Raising a lower bound a few operators at a time: 8 electrons in 6 orbitals of Cu(NO)(CH₃)₂

Cu(NO)(CH₃)₂, trigonal planar at the metal. Its heavy atoms lie in the xz plane. Bond lengths in Å: Cu–N 1.61; N–O 1.17; Cu–C4, Cu–C8 1.91. We keep 8 electrons in 6 localized RHF/def2-SVP orbitals, and freeze the other 54. Filled in the mean field: 1 = πy(N–O), 2 = pz(O), 3 = πz(Cu–N), 4 = σ(Cu–C4). Empty: 5 = dxz(Cu) − pz(N) − sp(C4) + sp(C8), 6 = πy*(N–O).

Let a_p and b_p remove an up and a down electron from orbital p, and E_pq = a_p†a_q + b_p†b_q. Then H = Σ h_pq E_pq + ½ Σ (pq|rs) (E_pq E_rs − δ_qr E_ps) is defined by these rounded integrals, with h_pq = h_qp and (pq|rs) = (qp|rs) = (rs|pq). Any others are set to zero. That can drop small repulsion integrals, apart from their mean field, which we add to h. With that and the rounding, this H is only a model of the active space. Energies are in millihartree.
h11 = −3506, h22 = −3413, h33 = −3011, h44 = −2297, h55 = −2374, h66 = −3192, h16 = 73, h23 = −268, h24 = 47, h25 = −187, h34 = −72, h35 = 339, h45 = −193
(11|11) = 595, (11|22) = 566, (11|33) = 395, (11|44) = 180, (11|55) = 298, (11|66) = 573, (22|22) = 727, (22|33) = 327, (22|44) = 173, (22|55) = 282, (22|66) = 514, (33|33) = 517, (33|44) = 290, (33|55) = 396, (33|66) = 458, (44|44) = 542, (44|55) = 375, (44|66) = 207, (55|55) = 412, (55|66) = 338, (66|66) = 611
(12|12) = 24, (13|13) = 10, (15|15) = 5, (16|16) = 183, (23|23) = 18, (24|24) = 7, (25|25) = 55, (26|26) = 16, (34|34) = 29, (35|35) = 122, (36|36) = 16, (45|45) = 93, (56|56) = 9
(11|16) = −59, (11|23) = 49, (11|25) = 79, (11|34) = −4, (11|35) = −108, (11|45) = 33, (22|16) = −151, (22|23) = 49, (22|24) = 4, (22|25) = 136, (22|35) = −71, (22|45) = 31, (33|16) = 107, (33|23) = 16, (33|24) = −19, (33|25) = −24, (33|34) = 19, (33|35) = −93, (33|45) = 66, (44|16) = 35, (44|23) = −33, (44|24) = −3, (44|25) = −59, (44|34) = 15, (44|35) = 85, (44|45) = −25, (55|16) = 50, (55|23) = −13, (55|24) = −21, (55|25) = −38, (55|34) = 40, (55|35) = 19, (55|45) = 63, (66|16) = 18, (66|23) = 42, (66|24) = −6, (66|25) = 54, (66|35) = −126, (66|45) = 44
(12|13) = 5, (12|15) = 4, (12|26) = −18, (12|36) = 2, (12|56) = −8, (13|15) = −5, (13|36) = 12, (13|56) = −8, (15|26) = −6, (15|36) = −7, (15|56) = 3, (16|23) = −3, (16|24) = −8, (16|25) = −64, (16|35) = −40, (16|45) = 11, (23|24) = 4, (23|25) = 17, (23|34) = −12, (23|35) = −37, (23|45) = −9, (24|25) = 9, (24|34) = −13, (24|35) = −9, (24|45) = −24, (25|34) = −14, (25|35) = −27, (25|45) = −13, (26|56) = 4, (34|35) = 33, (34|45) = 46, (35|45) = 19, (36|56) = −10

E₀ is the lowest energy of this finite-basis H for 8 electrons with total spin 0. ⟨H⟩ is linear in the moments γ_pq = ⟨E_pq⟩ and Γ(pq|rs) = ⟨E_pq E_rs⟩ − δ_qr γ_ps, the spin-free one- and two-electron reduced density matrices (RDMs). As H is real, we can take the state to be real, with γ_pq = γ_qp and Γ(pq|rs) = Γ(rs|pq) = Γ(qp|sr). Minimizing ⟨H⟩ over all values of the moments that meet a chosen set of necessary conditions is a semidefinite program, and gives a lower bound (the variational 2-RDM method, or bootstrap).

Our operators are the excitations E_pq, the triplet excitations M_pq = √6 b_p†a_q, the singlet pairs S_pq = b_q a_p + b_p a_q, the triplet pairs T_pq = √6 a_q a_p, the hole pairs S† and T†, and c_p = √2 a_p and c†. The square roots only clear fractions. Averaging a state over all directions of its spin leaves γ and Γ unchanged, so we always do so, for trial states too. Then γ and Γ determine the averages of our operators' products. Normal ordering gives
⟨E_pq†E_rs⟩ = δ_pr γ_qs + Γ(qp|rs)
⟨M_pq†M_rs⟩ = 3δ_pr γ_qs − Γ(qp|rs) − 2Γ(qs|rp)
⟨S_pq†S_rs⟩ = Γ(pr|qs) + Γ(ps|qr)
For holes, add 2δ_pq w_rs + 2δ_rs w_pq − δ_ps w_rq − δ_rq w_ps to each Γ(pq|rs), where w = δ − γ.

The N-representability conditions that we impose are:
- Sum rules, two for the number of electrons and one for the total spin: Σ γ_pp = 8, Σ_r Γ(pq|rr) = 7γ_pq and Σ_r Γ(pr|rq) = −2γ_pq.
- Box bounds: 0 ≤ γ_pp ≤ 2, 0 ≤ Γ(pp|qq) ≤ 4, and any other γ is within ±1 and Γ within ±2.
- ⟨A†A⟩ ≥ 0 for each single operator A above.
- The square O†O has ⟨O†O⟩ ≥ 0 for every real combination O of the operators in a chosen basis, so that their moment matrix ⟨A†B⟩ is positive semidefinite. It has a block for each type of operator, and the constant 1 counts as type E. Complete blocks give the P (S, T), Q (S†, T†) and G (E, M) conditions.

This H is small enough to diagonalize, so we do that first. To make a trial state, we take the main kets of the exact lowest state, and optimize and round their amplitudes. This trial state, which we don't normalize, gives an upper bound. In its kets, pq creates the singlet pair a_p†b_q† + a_q†b_p†, and pp creates a_p†b_p†.
ψ = 100|11 22 33 44⟩ − 20|11 22 44 55⟩ − 20|22 33 44 66⟩ − 10|11 23 44 55⟩ − 9|11 22 33 55⟩ − 7|11 33 44 55⟩ + 5|11 22 35 44⟩ − 5|11 25 33 44⟩ + 5|16 25 33 44⟩ + 5|22 44 55 66⟩ + 4|16 22 35 44⟩ + 3|11 22 34 55⟩ − 2|11 22 33 45⟩ − 2|11 24 33 55⟩ + 2|15 22 36 44⟩ + 2|16 22 33 44⟩ − 2|16 22 44 55⟩ + 2|16 33 44 55⟩ + 2|22 33 55 66⟩ − 2|25 33 44 66⟩ − |22 35 44 66⟩ + |23 44 55 66⟩
Its energy is U ≈ −14621.838, and its correlation energy, counted from its first ket, is 97. The orbitals hold 1.91, 1.96, 1.90, 1.98, 0.16 and 0.09 electrons. By the gap we mean U minus the lower bound, and by a gain or loss a rise or fall of the lower bound. We also solve with complete blocks beforehand, and use that bound and E₀ to judge our progress and decide when to stop.

We start from the 98 operators that come nearest to annihilating ψ, and add 11 by a quick search that, after each solve, takes the candidate with the highest estimated gain per operator. That gives this basis:
Block E: all but the constant, E11, E22, E33, E44, E51, E54, E62, E63, E64 and E65
Block M: all but M31, M34, M35, M51, M52, M53, M54, M61, M62, M63, M64 and M65
Block S: S15, S16, S25, S26, S35, S36, S45, S46, S55, S56, S66
Block S†: all but S15†
Block T: all but T12, T13, T14, T23, T24 and T34
Block T†: all but T15† and T56†
Block c: c5, c6
Block c†: all but c5† and c6†
The bound is then −14705.1.

At each step we look for single operators or small groups that would rule out the current minimizer, and shortlist them, mainly by cheap estimates that use ψ. We try each candidate by solving again, and keep the one that raises the bound most per operator. Those that we show or work through are picked afterwards: the winner, and a sample that favours large gains and violations. Choices are made before rounding, and ties or very near ties are broken arbitrarily. Gains, losses and computed bounds follow from the rounded gaps, so a very small gain or loss shows as zero. Moments, matrix entries, weights and other diagnostics are each rounded from unrounded values, so they can disagree in the last digits, or show as zero when small. Numbers are computed in floating point unless they are called proved. Proved bounds are rounded outwards, and the windows between them come from the printed numbers, as do percentages. By the minimizer we mean the optimal moments, taken near their analytic centre if they aren't unique.

In tables, O combines the new operators, and perhaps some already in the basis, so that its square has a negative average at the minimizer.

Steps 1 to 4, showing only what we keep:
step | gap | add | O | ⟨O†O⟩ | in ψ | gain
1 | 83.3 | E11, E33 | E16 − 0.8 E11 − 0.8 E25 + 0.7 E33 − 0.4 E52 + 0.4 E61 | −1.1 | 0.31 | 41.7
2 | 41.6 | E44 | E44 + E55 − 0.8 E11 − 0.8 E25 − 0.8 E66 | −0.60 | 0.59 | 10.4
3 | 31.2 | 1 | E55 + 0.5 E44 + 0.47 E33 − 0.4 E66 − 0.3 E25 − 1.9 | −0.034 | 0.15 | 10.4
4 | 20.77 | T15† | T26† + 0.8 T36† − 0.7 T15† | −0.15 | 0.037 | 2.63

The dual solution is a certificate: it writes ⟨H⟩ as the bound plus nonnegative terms, such as weighted squares. A term's slack is its value in ψ, so the slacks add up to the gap and show where the bound, or ψ, falls short. In a tight certificate, an operator's square can therefore have a large weight only if the operator nearly annihilates ψ. A certificate's split into squares isn't unique, so squares that we quote in different places can come from different splits. If a square averages to −v at the minimizer, forcing it up to zero should raise the bound by about kv²/2, where k is its stiffness. A new operator often gains more than that, since it allows other squares too. One extra solve gives the stiffness of every square: 1/k = gᵀ(∇²Φ)⁻¹g, where g is the gradient of that average with respect to the independent moments, and Φ = −μ Σ log det is the interior-point solver's barrier, summed over the blocks and scalar inequalities, at the central path's point with μ = gap/200.

Step 5. The gap is 18.14. We try 30 candidates, and show 10.
Slack in each block or other part of the certificate, leaving out any that rounds to zero: E 9.3, M 1.9, S 1.0, S† 4.9, T† 1.0.
Terms with most slack, taking at most one from each block: the square of E55 + 0.91 E44 + 0.89 E35 − 3.03 + … with weight 124 has 5.6; the square of S33† + 0.9 S22† + 0.52 S11† + 0.45 S44† + … with weight 26 has 2.3.
(a) The minimizer has Γ(16|45) = −0.15 (0.00 in ψ; coefficient 22 in ⟨H⟩, counting every term with this moment). For A = E45, B = E16, C = E61 and D = E54,
⟨A†A⟩ = γ55 + Γ(45|54) = 0.0298
⟨A†B⟩ = Γ(16|54) = 0.0321, ⟨B†B⟩ = γ66 + Γ(16|61) = 0.114
⟨A†C⟩ = Γ(16|45) = −0.149, ⟨B†C⟩ = Γ(16|16) = −0.367, ⟨C†C⟩ = γ11 + Γ(16|61) = 1.86
⟨A†D⟩ = Γ(45|45) = −0.193, ⟨B†D⟩ = Γ(16|45) = −0.149, ⟨C†D⟩ = Γ(16|54) = 0.03, ⟨D†D⟩ = γ44 + Γ(45|54) = 1.83
So O = A + 0.3B + 0.14C + 0.13D has ⟨O†O⟩ = −0.0066, against 0.022 in ψ.
Adding E54 would give the enlarged matrix the lowest eigenvalue −0.030, whose eigenvector's square has stiffness 1800, which suggests a gain of 0.81. It gains 1.96.
(b) The minimizer has Γ(36|56) = 0.051 (0.00 in ψ; coefficient −20 in ⟨H⟩), Γ(11|11) = 1.90, Γ(13|15) = −0.01, Γ(16|16) = −0.367, Γ(33|55) = 0.16, Γ(35|53) = −0.04 and Γ(66|66) = 0.077. For O = S66 − 0.6 S35 + 0.2 S11,
⟨O†O⟩ = 2Γ(66|66) + 0.36[Γ(33|55) + Γ(35|53)] + 0.08Γ(11|11) − 2.4Γ(36|56) + 0.8Γ(16|16) − 0.48Γ(13|15) = 0.154 + 0.043 + 0.152 − 0.122 − 0.294 + 0.005 = −0.062, against 0.036 in ψ.
Adding S11 would give eigenvalue −0.077 and stiffness 320, so we expect 0.95. It gains 0.75.
Gains from other candidates: M31 → 0.87; M53 → 0.16; M65 → 0.36; S11, S23 and S33 → 2.78; S23 and S33 → 1.98; S33 → 0.74; S15† → 1.19; T56† → 1.52.
We keep E54.

Step 6. The gap is 16.18. We try 30 candidates, and show 8.
The minimizer has Γ(55|66) = 0.19 (0.03 in ψ) and Γ(56|56) = −0.04 (0.00 in ψ; coefficient 9 in ⟨H⟩). For A = M65, B = M56, C = M26 and D = M12,
⟨A†A⟩ = 3γ55 − 2Γ(55|66) − Γ(56|65) = 0.10
⟨A†B⟩ = −3Γ(56|56) = 0.109, ⟨B†B⟩ = 3γ66 − 2Γ(55|66) − Γ(56|65) = 0.10
⟨A†C⟩ = −3Γ(26|56) = 0.11, ⟨B†C⟩ = −2Γ(25|66) − Γ(26|65) = −0.01, ⟨C†C⟩ = 3γ66 − 2Γ(22|66) − Γ(26|62) = 0.13
⟨A†D⟩ = −Γ(12|56) − 2Γ(16|52) = 0.12, ⟨B†D⟩ = −Γ(12|65) − 2Γ(15|62) = −0.02, ⟨C†D⟩ = −3Γ(12|62) = −0.01, ⟨D†D⟩ = 3γ22 − 2Γ(11|22) − Γ(12|21) = 0.25
So O = A − 0.7B − 0.6C − 0.4D has ⟨O†O⟩ = −0.17, against 0.52 in ψ.
Adding M65 would give eigenvalue −0.13 and stiffness 41, so we expect 0.35. It gains 0.41.
Other candidates:
add | lowest eigenvector of the enlarged matrix | eigenvalue −v | eigenvector's square in ψ | k | kv²/2 | gain
E51 | 0.7 E46 − 0.6 E26 − 0.2 E56 − 0.1 E51 + … | −0.010 | 0.020 | 380 | 0.02 | 0.06
M31 | 0.6 M56 − 0.6 M21 − 0.5 M31 + 0.04 M13 + … | −0.079 | 0.049 | 160 | 0.50 | 0.96
S22, S23, S33 | 0.8 S55 + 0.4 S66 − 0.2 S23 + 0.2 S33 + … | −0.28 | 0.077 | 90 | 3.5 | 3.35
S23, S33 | 0.8 S55 + 0.4 S66 − 0.2 S23 + 0.2 S33 + … | −0.25 | 0.087 | 93 | 2.9 | 2.74
S33 | 0.9 S55 + 0.5 S66 + 0.2 S33 − 0.1 S35 + … | −0.15 | 0.14 | 99 | 1.1 | 1.09
S15† | 0.7 S15† + 0.5 S36† + 0.5 S26† + 0.1 S12† + … | −0.079 | 0.031 | 260 | 0.81 | 1.51
T56† | 0.9 T12† − 0.2 T26† − 0.2 T36† + 0.09 T56† + … | −0.038 | 0.013 | 1400 | 1.0 | 1.70
We keep T56†. To see why T12† and T56† go together, note that T12†|16 25 33 44⟩ = −T56†|11 22 33 44⟩. These kets have amplitudes 5 and 100 in ψ, so they cancel in T12† + 0.05 T56†. Its square averages to 0.0057 in ψ, against 0.018 for T12† alone. The new certificate has T56† in the square of T12† − 0.28 T36† − 0.21 T26† + 0.07 T56† + …, with weight 63, and its cross terms with T56† supply 1.7 of the coefficient 8 of Γ(26|65) in ⟨H⟩.

Step 7. The gap is 14.48. We try 30 candidates, and show 10.
(a) The minimizer has Γ(13|56) = −0.04 (0.03 in ψ; coefficient −16 in ⟨H⟩) and γ66 = 0.17 (0.09 in ψ). For A = S15†, B = S26† and C = S36†,
⟨A†A⟩ = 2 − γ11 − γ55 + Γ(11|55) + Γ(15|51) = 0.02
⟨A†B⟩ = Γ(12|56) + Γ(16|52) = −0.06, ⟨B†B⟩ = 2 − γ22 − γ66 + Γ(22|66) + Γ(26|62) = 0.04
⟨A†C⟩ = Γ(13|56) + Γ(16|53) = −0.07, ⟨B†C⟩ = −γ23 + Γ(23|66) + Γ(26|63) = −0.04, ⟨C†C⟩ = 2 − γ33 − γ66 + Γ(33|66) + Γ(36|63) = 0.04
So O = A + 0.8B + 0.8C has ⟨O†O⟩ = −0.19, against 0.067 in ψ.
Adding S15† would give eigenvalue −0.081 and stiffness 240, so we expect 0.79. It gains 1.43.
(b) The minimizer has Γ(55|55) = 0.05 (0.14 in ψ) and Γ(56|56) = −0.04 (0.00 in ψ; coefficient 9 in ⟨H⟩). For A = S55, B = S66, C = S25 and D = S22,
⟨A†A⟩ = 2Γ(55|55) = 0.0906
⟨A†B⟩ = 2Γ(56|56) = −0.0751, ⟨B†B⟩ = 2Γ(66|66) = 0.151
⟨A†C⟩ = 2Γ(25|55) = 0.0271, ⟨B†C⟩ = 2Γ(26|56) = −0.072, ⟨C†C⟩ = Γ(22|55) + Γ(25|52) = 0.175
⟨A†D⟩ = 2Γ(25|25) = −0.347, ⟨B†D⟩ = 2Γ(26|26) = −0.153, ⟨C†D⟩ = 2Γ(22|25) = −0.163, ⟨D†D⟩ = 2Γ(22|22) = 3.72
So O = A + 0.7B + 0.3C + 0.14D has ⟨O†O⟩ = −0.0067, against 0.39 in ψ.
Adding S22 would give eigenvalue −0.022 and stiffness 190, so we expect 0.05. It gains 0.11.
Gains from other candidates: E63 → 0.13; M31 → 1.21; M53 → 0.12; M65 → 0.43; S11 → 0.84; S22, S23 and S33 → 3.10; S23 and S33 → 2.49; S33 → 1.01.
We keep S15†. The new certificate has S15† in the square of S26† + 0.62 S15† + 0.55 S36† + 0.22 S12† + …, with weight 26, and its cross terms with S15† supply 7.1 of the coefficient 8 of Γ(12|51) in ⟨H⟩.

Step 8. The gap is 13.05. We try 26 candidates, and show 9.
Slack by part: E 6.0, M 1.3, S 1.0, S† 4.1, T† 0.7.
Terms with most slack: the square of E35 + 0.87 E55 + 0.69 E44 − 1.87 + … with weight 112 has 4.3; the square of S33† + 0.86 S22† + 0.55 S11† + 0.35 S55† + … with weight 27 has 2.1; the square of S66 − 0.96 S35 + 0.41 S25 + 0.33 S16 + … with weight 4.1 has 1.0.
add | eigenvector | −v | in ψ | k | kv²/2 | gain
E63 | 0.9 E15 − 0.4 E36 + 0.1 E46 − 0.09 E63 + … | −0.010 | 0.024 | 1300 | 0.07 | 0.15
M35, M52, M53 | 0.8 M35 − 0.4 M25 − 0.2 M53 + 0.1 M52 + … | −0.16 | 0.021 | 63 | 0.81 | 1.29
M53 | 0.6 M33 + 0.5 M25 − 0.4 M32 + 0.09 M53 + … | −0.014 | 0.033 | 200 | 0.02 | 0.10
M54 | 0.8 M45 − 0.4 M33 + 0.2 M32 − 0.07 M54 + … | −0.016 | 0.019 | 370 | 0.05 | 0.19
M61 | 0.8 M16 − 0.3 M25 − 0.3 M66 − 0.2 M61 + … | −0.038 | 0.0061 | 300 | 0.22 | 0.44
S11 | 0.8 S66 − 0.4 S35 + 0.2 S55 + 0.2 S11 + … | −0.080 | 0.046 | 330 | 1.1 | 0.83
S11, S23, S33 | 0.8 S55 + 0.5 S66 − 0.2 S23 + 0.2 S33 + … | −0.27 | 0.056 | 92 | 3.4 | 3.34
S23, S33 | 0.9 S55 + 0.4 S66 − 0.2 S23 + 0.2 S33 + … | −0.24 | 0.084 | 97 | 2.8 | 2.46
S33 | 0.9 S55 + 0.4 S66 + 0.2 S33 − 0.1 S35 + … | −0.14 | 0.14 | 110 | 1.1 | 1.04
We keep S23 and S33. Note that S55|11 22 44 55⟩ = S33|11 22 33 44⟩. These kets have amplitudes −20 and 100 in ψ, so they cancel in S55 + 0.2 S33. Its square averages to 0.14 in ψ, against 0.28 for S55 alone. The new certificate has S33 in the square of S55 + 0.33 S35 − 0.21 S25 + 0.2 S33 + 0.15 S66 + …, with weight 20, and its cross terms with S33 supply 2.5 of the coefficient 16 of Γ(36|36) in ⟨H⟩.

Step 9. The gap is 10.59. We try 26 candidates, and show 9.
add | eigenvector | −v | in ψ | k | kv²/2 | gain
E62, E63, E65 | 0.8 E36 − 0.5 E15 − 0.2 E65 + 0.1 E13 + … | −0.027 | 0.032 | 490 | 0.18 | 0.46
E65 | 0.9 E36 + 0.3 E26 − 0.2 E65 + 0.2 E21 + … | −0.0070 | 0.012 | 680 | 0.02 | 0.05
M51 | 0.8 M26 + 0.4 M36 + 0.4 M21 + 0.05 M51 + … | −0.0057 | 0.011 | 640 | 0.01 | 0.01
M54 | 0.6 M45 − 0.5 M33 + 0.3 M11 − 0.07 M54 + … | −0.011 | 0.016 | 220 | 0.01 | 0.12
M61 | 0.8 M16 − 0.4 M25 − 0.2 M55 − 0.2 M61 + … | −0.039 | 0.0054 | 270 | 0.21 | 0.44
S11 | 0.8 S66 − 0.4 S35 + 0.3 S55 + 0.2 S11 + … | −0.083 | 0.035 | 500 | 1.7 | 0.88
S22 | 0.8 S55 + 0.5 S66 − 0.2 S23 + 0.09 S22 + … | −0.030 | 0.082 | 1100 | 0.50 | 0.45
S24 | 0.9 S55 + 0.3 S35 − 0.2 S25 − 0.04 S24 + … | −0.0034 | 0.051 | 4800 | 0.03 | 0.07
S44 | 0.9 S55 + 0.2 S33 + 0.2 S66 + 0.08 S44 + … | −0.027 | 0.038 | 2400 | 0.87 | 0.74
We keep S11, which takes a singlet pair from πy(N–O). Note that S66|22 33 44 66⟩ = S11|11 22 33 44⟩. These kets have amplitudes −20 and 100 in ψ, so they cancel in S66 + 0.2 S11. Its square averages to 0.0085 in ψ, against 0.15 for S66 alone. The new certificate has S11 in the square of S66 − 0.36 S35 + 0.2 S11 + 0.18 S16 + …, with weight 11, and its cross terms with S11 supply −3.0 of the coefficient −10 of Γ(13|15) in ⟨H⟩.

Step 10. The gap is 9.71. We try 26 candidates, and show 7.
Slack by part: E 3.4, M 1.0, S 1.6, S† 3.0, T† 0.7.
Terms with most slack: the square of E55 + 0.85 E44 + 0.82 E35 − 3.4 + … with weight 101 has 1.7; the square of S55 + 0.51 S35 − 0.29 S25 + 0.19 S33 + … with weight 21 has 1.3.
add | eigenvector | −v | in ψ | k | kv²/2 | gain
E63 | 0.7 E15 − 0.7 E36 − 0.2 E26 − 0.08 E63 + … | −0.010 | 0.021 | 1600 | 0.08 | 0.15
M54 | 0.6 M45 − 0.5 M33 + 0.3 M11 − 0.07 M54 + … | −0.013 | 0.019 | 250 | 0.02 | 0.15
M61 | 0.7 M16 − 0.4 M25 − 0.3 M55 − 0.1 M61 + … | −0.032 | 0.0067 | 270 | 0.14 | 0.28
S13 | 0.6 S56 − 0.6 S36 + 0.3 S15 − 0.09 S13 + … | −0.0029 | 0.054 | 340 | <0.01 | 0.00
S22 | 0.7 S55 + 0.6 S66 − 0.2 S23 + 0.08 S22 + … | −0.025 | 0.043 | 1500 | 0.47 | 0.47
S22, S44 | 0.9 S55 + 0.4 S66 + 0.2 S33 − 0.2 S23 + … | −0.045 | 0.025 | 1400 | 1.4 | 1.24
S44 | 0.9 S55 + 0.3 S35 − 0.2 S25 + 0.08 S44 + … | −0.024 | 0.029 | 3600 | 1.0 | 0.71
We keep S44, which takes a singlet pair from σ(Cu–C4). The new certificate has S44 in the square of S55 + 0.58 S35 − 0.33 S25 + 0.09 S44 + …, with weight 25.

Step 11. The gap is 9.00. We try 25 candidates, and show 6.
add | eigenvector | −v | in ψ | k | kv²/2 | gain
E63 | 0.7 E36 − 0.7 E15 + 0.2 E26 + 0.09 E63 + … | −0.010 | 0.022 | 1500 | 0.08 | 0.15
M51 | 0.8 M26 + 0.4 M36 − 0.3 M46 + 0.05 M51 + … | −0.0070 | 0.0078 | 560 | 0.01 | 0.01
M61 | 0.7 M16 − 0.4 M25 − 0.3 M55 − 0.1 M61 + … | −0.030 | 0.0067 | 270 | 0.12 | 0.26
S22 | 0.7 S55 + 0.6 S66 − 0.2 S23 + 0.08 S22 + … | −0.025 | 0.031 | 1600 | 0.50 | 0.53
S24 | 0.8 S55 + 0.5 S35 − 0.3 S25 − 0.04 S24 + … | −0.0037 | 0.023 | 8100 | 0.06 | 0.11
S34 | 0.8 S55 + 0.5 S35 − 0.3 S25 + 0.08 S34 + … | −0.013 | 0.022 | 3400 | 0.29 | 0.42
We keep S22, which takes a singlet pair from pz(O).

Step 12. The gap is 8.47. We try 24 candidates.
As a check, we then solve for each operator not yet in block E, with these gains: E22 → 0.00; E51 → 0.12; E62 → 0.04; E63 → 0.17; E64 → 0.01; E65 → 0.00.
And for each not yet in block M: M31 → 0.18; M34 → 0.07; M35 → 0.02; M51 → 0.05; M52 → 0.01; M53 → 0.04; M54 → 0.10; M61 → 0.25; M62 → 0.02; M63 → 0.06; M64 → 0.00; M65 → 0.01.
And for each not yet in block S: S12 → 0.00; S13 → 0.02; S14 → 0.00; S24 → 0.13; S34 → 0.49.
The best of these is also the best of our candidates. We keep S34, which takes a singlet pair from πz(Cu–N) and σ(Cu–C4).

Step 13. The gap is 7.98. We try 23 candidates, and show 7.
(a) The minimizer has Γ(15|36) = 0.14 (0.00 in ψ; coefficient −14 in ⟨H⟩) and Γ(36|36) = −0.12 (0.00 in ψ; coefficient 16 in ⟨H⟩). For A = E15, B = E36 and C = E63,
⟨A†A⟩ = γ55 + Γ(15|51) = 0.014
⟨A†B⟩ = Γ(15|63) = 0.003, ⟨B†B⟩ = γ66 + Γ(36|63) = 0.013
⟨A†C⟩ = Γ(15|36) = 0.139, ⟨B†C⟩ = Γ(36|36) = −0.122, ⟨C†C⟩ = γ33 + Γ(36|63) = 1.78
So O = A − 0.9B − 0.14C has ⟨O†O⟩ = −0.016, against 0.051 in ψ.
Adding E63 would give eigenvalue −0.012 and stiffness 1400, so we expect 0.10. It gains 0.17.
(b) The minimizer has Γ(11|66) = 0.06 (0.01 in ψ) and Γ(12|56) = 0.001 (0.016 in ψ; coefficient −16 in ⟨H⟩). For A = M16, B = M25, C = M55 and D = M61,
⟨A†A⟩ = 3γ66 − 2Γ(11|66) − Γ(16|61) = 0.255
⟨A†B⟩ = −2Γ(12|56) − Γ(16|52) = 0.050, ⟨B†B⟩ = 3γ55 − 2Γ(22|55) − Γ(25|52) = 0.112
⟨A†C⟩ = −2Γ(15|56) − Γ(16|55) = 0.005, ⟨B†C⟩ = −3Γ(25|55) = −0.060, ⟨C†C⟩ = 3γ55 − 3Γ(55|55) = 0.087
⟨A†D⟩ = −3Γ(16|16) = 1.145, ⟨B†D⟩ = −2Γ(15|26) − Γ(16|25) = −0.015, ⟨C†D⟩ = −2Γ(15|56) − Γ(16|55) = 0.005, ⟨D†D⟩ = 3γ11 − 2Γ(11|66) − Γ(16|61) = 5.59
So O = A − 0.6B − 0.4C − 0.2D has ⟨O†O⟩ = −0.021, against 0.023 in ψ.
Adding M61 would give eigenvalue −0.029 and stiffness 250, so we expect 0.11. It gains 0.22.
Gains from other candidates: M34 → 0.02; M35, M53 and M61 → 0.53; M51 → 0.05; M62 → 0.01; S24 → 0.19.
We keep M61, which moves an electron from πy(N–O) to πy*(N–O) and flips its spin. Note that M16|22 33 44 66⟩ = −M61|11 22 33 44⟩. These kets have amplitudes −20 and 100 in ψ, so they cancel in M16 − 0.2 M61. Its square averages to 0.015 in ψ, against 0.23 for M16 alone. The new certificate has M61 in the square of M11 + 0.67 M16 + 0.58 M23 − 0.42 M25 − 0.13 M61 + …, with weight 11, and its cross terms with M61 supply −2.2 of the coefficient −12 of Γ(15|26) in ⟨H⟩.

Step 14. The gap is 7.76. We try 25 candidates, and show 8.
The off-diagonal moments that lower the minimizer's energy most, relative to ψ, are γ35 = 0.058 (0.065 in ψ; coefficient 678 in ⟨H⟩), Γ(33|45) = −0.103 (−0.070 in ψ; coefficient 132 in ⟨H⟩) and γ23 = 0.055 (0.048 in ψ; coefficient −536 in ⟨H⟩).
add | eigenvector | −v | in ψ | k | kv²/2 | gain
E51 | 0.9 E36 − 0.4 E15 + 0.2 E26 − 0.07 E51 + … | −0.0045 | 0.015 | 1900 | 0.02 | 0.06
E63 | 0.7 E36 − 0.7 E15 − 0.1 E46 + 0.1 E63 + … | −0.014 | 0.026 | 1100 | 0.11 | 0.18
M34 | 0.6 M43 + 0.5 M33 − 0.4 M66 + 0.3 M34 + … | −0.010 | 0.013 | 250 | 0.01 | 0.04
M35, M52, M53 | 0.7 M35 − 0.7 M16 − 0.2 M53 + 0.2 M61 + … | −0.10 | 0.024 | 49 | 0.25 | 0.39
M35, M53 | 0.7 M16 − 0.6 M35 − 0.2 M61 + 0.2 M53 + … | −0.083 | 0.035 | 66 | 0.23 | 0.31
M51 | 0.8 M26 + 0.4 M36 + 0.3 M21 + 0.06 M51 + … | −0.0072 | 0.010 | 670 | 0.02 | 0.03
M54 | 0.5 M45 − 0.4 M43 + 0.3 M11 − 0.06 M54 + … | −0.0091 | 0.017 | 290 | 0.01 | 0.04
S24 | 0.8 S55 + 0.5 S35 − 0.3 S25 − 0.06 S24 + … | −0.0062 | 0.014 | 5900 | 0.11 | 0.21
We keep S24, which takes a singlet pair from pz(O) and σ(Cu–C4).

With 16 operators added, the bound is −14629.39 and the gap is 7.55. We stop here, because little is left to gain in this way.

To judge what completing one block would gain, we can add up kv²/2 over the negative eigenvectors that it would have at the last minimizer:
block | lowest eigenvalue | Σ kv²/2 | gain
E | −0.030 | 0.19 | 0.46
M | −0.11 | 0.46 | 0.79
S | −0.0029 | <0.01 | 0.00
T | 0.063 | 0 | 0.00
Completing every block, which gives all of P, Q and G, would leave a gap of 6.43. Adding the T1 and T2 conditions as well, ⟨O†O + OO†⟩ ≥ 0 for every cubic O, would leave 2.253.

The sum-of-squares certificate for the conditions that we chose, rounded to rational numbers and verified in exact arithmetic, proves E₀ ≥ −14629.39. These are some of its main squares:
weight | operator | slack
243 | E16 + 0.67 E33 + 0.53 E55 − 2.96 + … | 1.5
132 | S44† + 0.19 S34† + 0.19 S35† + 0.15 S55† + … | 0.04
110 | E35 + 0.59 E55 + 0.51 E44 − 1.45 + … | 0.7
66 | T26† + 0.58 T36† − 0.41 T15† + 0.12 T14† + … | 0.1
51 | S11† − 0.22 S16† + 0.2 S66† + 0.04 S33† + … | 0.2
34 | S55 + 0.6 S35 − 0.33 S25 + 0.18 S33 + … | 0.7
Note that S44†|11 22 33 55⟩ = S55†|11 22 33 44⟩. These kets have amplitudes −9 and 100 in ψ, so they cancel in S44† + 0.09 S55†. Its square averages to 0.00004 in ψ, against 0.030 for S44† alone.

With the trial state, we have proved −14629.39 ≤ E₀ ≤ −14621.83, a window of 7.56, or 7.8% of ψ's correlation energy. Our earlier diagonalization gave E₀ ≈ −14623.80, so the lower bound is off by 5.59 and the upper by 1.97.